From DQ towards DQG, one inequality at a time: NaBe at 4.2 Å, (3e, 8o)

The bond is stretched from 2.91 to 4.2 Å. H is the Coulomb Hamiltonian of 3 electrons in the 8 natural orbitals of a ²A₁ CASSCF/cc-pVTZ solution, with 6 inner orbitals (4 a₁, 1 b₁, 1 b₂) kept full. This finite model is defined by its integrals in double precision, and its lower bounds say nothing about the continuum.

Orbitals (C2v labels; outer means beyond the valence shells):
1 (a₁): Be 2sσ
2 (a₁): Na 3sσ
3 (b₁), 4 (b₂): Be 2pπ
5 (a₁): Be 2pσ
6 (a₁): outer Be sσ
7 (b₁), 8 (b₂): partly outer π

The determinant Φ with occupations |21000000⟩ and unpaired spins up lies at −176.4296 hartree. E is H's lowest doublet eigenvalue, in millihartree (mEh) from there, and −E will be called the correlation energy. Starting from the DQ lower bound, how much does each short violated inequality of type G buy?

Energy bounds are rounded outwards (lower ones down, upper ones up). The gaps and percentages that follow come from the printed numbers.

⟨H⟩ is linear in the one- and two-electron density matrices (the moments), so its minimum under conditions that every state obeys is a lower bound, here certified in interval arithmetic. The minimizing moments are called the optimum. With annihilators a, occupations n = a†a and their total N, ⟨B†B⟩ ≥ 0 for any linear combination B of monomials aa (D), a†a† (Q) or a†a (G). With S_z = S = 1/2, the sum rules are ⟨X(N↑ − 2)⟩ = ⟨X(N↓ − 1)⟩ = ⟨XS₊⟩ = 0 for X = 1 or a†a.

Full CI (52 ²A₁ functions) gives a state Ψ with the leading weights |21000000⟩ 0.902, |01200000⟩ 0.030, |01020000⟩ 0.030, |01002000⟩ 0.028, |02001000⟩ 0.0019, |01000200⟩ 0.0016 and occupations 1.810, 0.998, 0.062, 0.062, 0.061, 0.004, 0.001, 0.001. Ψ proves E ≤ −46.4097 and is numerically exact, so a lower bound's gap to that is its own slack. DQ gives E ≥ −55.20, a gap of 19% of the correlation energy, and DQG gives E ≥ −46.5118 (0.22%, in 0.8 s). Each step below finds a few monomials that expose a violation in the last optimum, imposes the condition on all their combinations (a small block of its matrix), and minimizes again. Progress is given as a share of the way from DQ to DQG. Moments are uncertified, and those of the DQ optimum include the occupations 1.791, 0.946, 0.075, 0.075, 0.078, 0.013, 0.011, 0.011.

Step 1. The optimum violates G on orbitals 1 [Be 2sσ] and 2 [Na 3sσ]. Take B₁ = a†₂↑a₁↓ and B₂ = a†₁↑a₁↓.
rounded mean of | Ψ | DQ
B₁†B₁ = n₁↓(1−n₂↑) = n₁↓ − n₁↓n₂↑ | 0.001 | 0.020
B₂†B₂ = (1−n₁↑)n₁↓ = n₁↓ − n₁↑n₁↓ | 0.001 | −0.007
B₁†B₂ = −n₁↓a†₁↑a₂↑ | 0.000 | 0.028
The last column's −0.007 for B₂ is already impossible, and the cross term makes it worse. For B = B₁ − B₂, ⟨B†B⟩ = 0.020 − 0.007 − 2×0.028 = −0.043, against 0.002 in Ψ. Then E ≥ −54.48, up by 0.72, and 8.3% of the way.

Step 2. The optimum violates G on orbitals 1 [Be 2sσ], 2 [Na 3sσ], 3 [Be 2pπ] and 7 [partly outer π]. Take B₁ = a†₃↑a₁↑, B₂ = a†₁↓a₃↓ and B₃ = a†₂↑a₇↑.
rounded mean of | Ψ | after step 1
B₁†B₁ = n₁↑(1−n₃↑) = n₁↑ − n₁↑n₃↑ | 0.906 | 0.895
B₂†B₂ = (1−n₁↓)n₃↓ = n₃↓ − n₁↓n₃↓ | 0.031 | 0.033
B₃†B₃ = (1−n₂↑)n₇↑ = n₇↑ − n₂↑n₇↑ | 0.001 | 0.010
B₁†B₂ = a†₁↑a₃↑a†₁↓a₃↓ = a†₁↑a†₁↓a₃↓a₃↑ | −0.165 | −0.180
B₁†B₃ = a†₁↑a₃↑a†₂↑a₇↑ = a†₁↑a†₂↑a₇↑a₃↑ | −0.012 | −0.094
B₂†B₃ = a†₃↓a₁↓a†₂↑a₇↑ = −a†₂↑a†₃↓a₇↑a₁↓ | 0.002 | −0.003
For B = B₁ + 3B₂ + 3B₃, the last column gives ⟨B†B⟩ = 0.895 + 9×0.033 + 9×0.010 − 6×0.180 − 6×0.094 − 18×0.003 = −0.416, against 0.168 in Ψ. Then E ≥ −53.71, up by 0.77, and 17% of the way.

Step 3. The optimum violates G on orbitals 1 [Be 2sσ], 2 [Na 3sσ], 3 [Be 2pπ] and 7 [partly outer π]. Take B₁ = a†₃↓a₁↓, B₂ = a†₁↑a₃↑ and B₃ = a†₂↑a₇↑.
rounded mean of | Ψ | after step 2
B₁†B₁ = n₁↓(1−n₃↓) = n₁↓ − n₁↓n₃↓ | 0.903 | 0.891
B₂†B₂ = (1−n₁↑)n₃↑ = n₃↑ − n₁↑n₃↑ | 0.030 | 0.030
B₃†B₃ = (1−n₂↑)n₇↑ = n₇↑ − n₂↑n₇↑ | 0.001 | 0.007
B₁†B₂ = a†₁↓a₃↓a†₁↑a₃↑ = a†₁↑a†₁↓a₃↓a₃↑ | −0.165 | −0.176
B₁†B₃ = a†₁↓a₃↓a†₂↑a₇↑ = a†₁↓a†₂↑a₇↑a₃↓ | −0.021 | −0.070
B₂†B₃ = a†₃↑a₁↑a†₂↑a₇↑ = −a†₂↑a†₃↑a₇↑a₁↑ | 0.004 | −0.009
For B = B₁ + 3B₂ + 3B₃, the last column gives ⟨B†B⟩ = 0.891 + 9×0.030 + 9×0.007 − 6×0.176 − 6×0.070 − 18×0.009 = −0.414, against 0.138 in Ψ. Then E ≥ −53.52, up by 0.19, and 19% of the way.

Step 4. The optimum violates G on orbitals 1 [Be 2sσ], 2 [Na 3sσ], 4 [Be 2pπ] and 8 [partly outer π]. Take B₁ = a†₄↓a₁↓, B₂ = a†₁↑a₄↑ and B₃ = a†₂↑a₈↑.
rounded mean of | Ψ | after step 3
B₁†B₁ = n₁↓(1−n₄↓) = n₁↓ − n₁↓n₄↓ | 0.903 | 0.891
B₂†B₂ = (1−n₁↑)n₄↑ = n₄↑ − n₁↑n₄↑ | 0.030 | 0.029
B₃†B₃ = (1−n₂↑)n₈↑ = n₈↑ − n₂↑n₈↑ | 0.001 | 0.010
B₁†B₂ = a†₁↓a₄↓a†₁↑a₄↑ = a†₁↑a†₁↓a₄↓a₄↑ | −0.165 | −0.181
B₁†B₃ = a†₁↓a₄↓a†₂↑a₈↑ = a†₁↓a†₂↑a₈↑a₄↓ | 0.021 | 0.090
B₂†B₃ = a†₄↑a₁↑a†₂↑a₈↑ = −a†₂↑a†₄↑a₈↑a₁↑ | −0.004 | 0.003
For B = B₁ + 3B₂ − 2B₃, the last column gives ⟨B†B⟩ = 0.891 + 9×0.029 + 4×0.010 − 6×0.181 − 4×0.090 − 12×0.003 = −0.290, against 0.151 in Ψ. Then E ≥ −52.92, up by 0.60, and 26% of the way.

Step 5. The optimum violates G on orbitals 1 [Be 2sσ], 2 [Na 3sσ], 4 [Be 2pπ] and 8 [partly outer π]. Take B₁ = a†₄↑a₁↑, B₂ = a†₁↓a₄↓ and B₃ = a†₂↑a₈↑.
rounded mean of | Ψ | after step 4
B₁†B₁ = n₁↑(1−n₄↑) = n₁↑ − n₁↑n₄↑ | 0.906 | 0.901
B₂†B₂ = (1−n₁↓)n₄↓ = n₄↓ − n₁↓n₄↓ | 0.031 | 0.030
B₃†B₃ = (1−n₂↑)n₈↑ = n₈↑ − n₂↑n₈↑ | 0.001 | 0.007
B₁†B₂ = a†₁↑a₄↑a†₁↓a₄↓ = a†₁↑a†₁↓a₄↓a₄↑ | −0.165 | −0.179
B₁†B₃ = a†₁↑a₄↑a†₂↑a₈↑ = a†₁↑a†₂↑a₈↑a₄↑ | 0.012 | 0.071
B₂†B₃ = a†₄↓a₁↓a†₂↑a₈↑ = −a†₂↑a†₄↓a₈↑a₁↓ | −0.002 | 0.006
For B = B₁ + 3B₂ − 3B₃, the last column gives ⟨B†B⟩ = 0.901 + 9×0.030 + 9×0.007 − 6×0.179 − 6×0.071 − 18×0.006 = −0.374, against 0.168 in Ψ. Then E ≥ −52.29, up by 0.63, and 33% of the way.

Step 6. The optimum violates G on orbitals 1 [Be 2sσ] and 5 [Be 2pσ]. Take B₁ = a†₅↑a₁↓ and B₂ = a†₁↑a₅↓.
rounded mean of | Ψ | after step 5
B₁†B₁ = n₁↓(1−n₅↑) = n₁↓ − n₁↓n₅↑ | 0.903 | 0.882
B₂†B₂ = (1−n₁↑)n₅↓ = n₅↓ − n₁↑n₅↓ | 0.028 | 0.020
B₁†B₂ = a†₁↓a₅↑a†₁↑a₅↓ = −a†₁↑a†₁↓a₅↓a₅↑ | 0.159 | 0.168
In the last column the cross term's size exceeds the Cauchy–Schwarz limit √(0.882×0.020) = 0.133. For B = B₁ − 4B₂, ⟨B†B⟩ = 0.882 + 16×0.020 − 8×0.168 = −0.142, against 0.079 in Ψ. Then E ≥ −51.98, up by 0.31, and 37% of the way.

Step 7. The optimum violates G on orbitals 1 [Be 2sσ], 2 [Na 3sσ] and 6 [outer Be sσ]. Take B₁ = a†₂↑a₁↓ and B₂ = a†₂↑a₆↓.
rounded mean of | Ψ | after step 6
B₁†B₁ = n₁↓(1−n₂↑) = n₁↓ − n₁↓n₂↑ | 0.001 | 0.007
B₂†B₂ = (1−n₂↑)n₆↓ = n₆↓ − n₂↑n₆↓ | 0.000 | 0.003
B₁†B₂ = (1 − n₂↑)a†₁↓a₆↓ | 0.000 | −0.014
In the last column the cross term's size exceeds the Cauchy–Schwarz limit √(0.007×0.003) = 0.005. For B = B₁ + B₂, ⟨B†B⟩ = 0.007 + 0.003 − 2×0.014 = −0.018, against 0.001 in Ψ. Then E ≥ −51.73, up by 0.25, and 40% of the way.

Step 8. The optimum violates G on orbitals 1 [Be 2sσ], 2 [Na 3sσ] and 5 [Be 2pσ]. Take B₁ = a†₂↑a₁↓ and B₂ = a†₂↑a₅↓.
rounded mean of | Ψ | after step 7
B₁†B₁ = n₁↓(1−n₂↑) = n₁↓ − n₁↓n₂↑ | 0.001 | 0.009
B₂†B₂ = (1−n₂↑)n₅↓ = n₅↓ − n₂↑n₅↓ | 0.001 | 0.001
B₁†B₂ = (1 − n₂↑)a†₁↓a₅↓ | 0.000 | 0.011
In the last column the cross term's size exceeds the Cauchy–Schwarz limit √(0.009×0.001) = 0.003. For B = B₁ − B₂, ⟨B†B⟩ = 0.009 + 0.001 − 2×0.011 = −0.012, against 0.002 in Ψ. Then E ≥ −51.65, up by 0.08, and 41% of the way.

Step 9. The optimum violates G on orbitals 1 [Be 2sσ] and 5 [Be 2pσ]. Take B₁ = a†₅↓a₁↓ and B₂ = a†₁↑a₅↑.
rounded mean of | Ψ | after step 8
B₁†B₁ = n₁↓(1−n₅↓) = n₁↓ − n₁↓n₅↓ | 0.903 | 0.885
B₂†B₂ = (1−n₁↑)n₅↑ = n₅↑ − n₁↑n₅↑ | 0.031 | 0.022
B₁†B₂ = a†₁↓a₅↓a†₁↑a₅↑ = a†₁↑a†₁↓a₅↓a₅↑ | −0.159 | −0.161
In the last column the cross term's size exceeds the Cauchy–Schwarz limit √(0.885×0.022) = 0.140. For B = B₁ + 5B₂, ⟨B†B⟩ = 0.885 + 25×0.022 − 10×0.161 = −0.175, against 0.088 in Ψ. Then E ≥ −51.58, up by 0.07, and 42% of the way.

Step 10. The optimum violates G on orbitals 1 [Be 2sσ], 2 [Na 3sσ], 5 [Be 2pσ] and 6 [outer Be sσ]. Take B₁ = a†₅↑a₁↑, B₂ = a†₁↓a₅↓ and B₃ = a†₂↑a₆↑.
rounded mean of | Ψ | after step 9
B₁†B₁ = n₁↑(1−n₅↑) = n₁↑ − n₁↑n₅↑ | 0.905 | 0.896
B₂†B₂ = (1−n₁↓)n₅↓ = n₅↓ − n₁↓n₅↓ | 0.029 | 0.030
B₃†B₃ = (1−n₂↑)n₆↑ = n₆↑ − n₂↑n₆↑ | 0.000 | 0.007
B₁†B₂ = a†₁↑a₅↑a†₁↓a₅↓ = a†₁↑a†₁↓a₅↓a₅↑ | −0.159 | −0.159
B₁†B₃ = a†₁↑a₅↑a†₂↑a₆↑ = a†₁↑a†₂↑a₆↑a₅↑ | −0.016 | −0.075
B₂†B₃ = a†₅↓a₁↓a†₂↑a₆↑ = −a†₂↑a†₅↓a₆↑a₁↓ | 0.003 | 0.000
For B = B₁ + 3B₂ + 3B₃, the last column gives ⟨B†B⟩ = 0.896 + 9×0.030 + 9×0.007 − 6×0.159 − 6×0.075 + 18×0.000 = −0.175, against 0.170 in Ψ. Then E ≥ −51.02, up by 0.56, and 48% of the way.

Some later steps, taken in the same way:
step | type | the block's lowest eigenvalue | E ≥ | of the way | gap over −E
15 | G | −0.0050 | −50.00 | 60% | 7.7%
20 | G | −0.0059 | −49.39 | 67% | 6.4%
30 | G | −0.0012 | −48.53 | 77% | 4.6%
40 | G | −0.00077 | −48.18 | 81% | 3.8%

At step 10, withdrawing the block of step 1, 2, 3, 4, 5, 6, 7, 8, 9 or 10 would cost 0.26, 0.92, 0.44, 0.44, 0.92, 0.03, 0.25, 0.11, 0.10 or 0.56 mEh. After step 40, the whole matrix still has an eigenvalue of −0.0074 in G.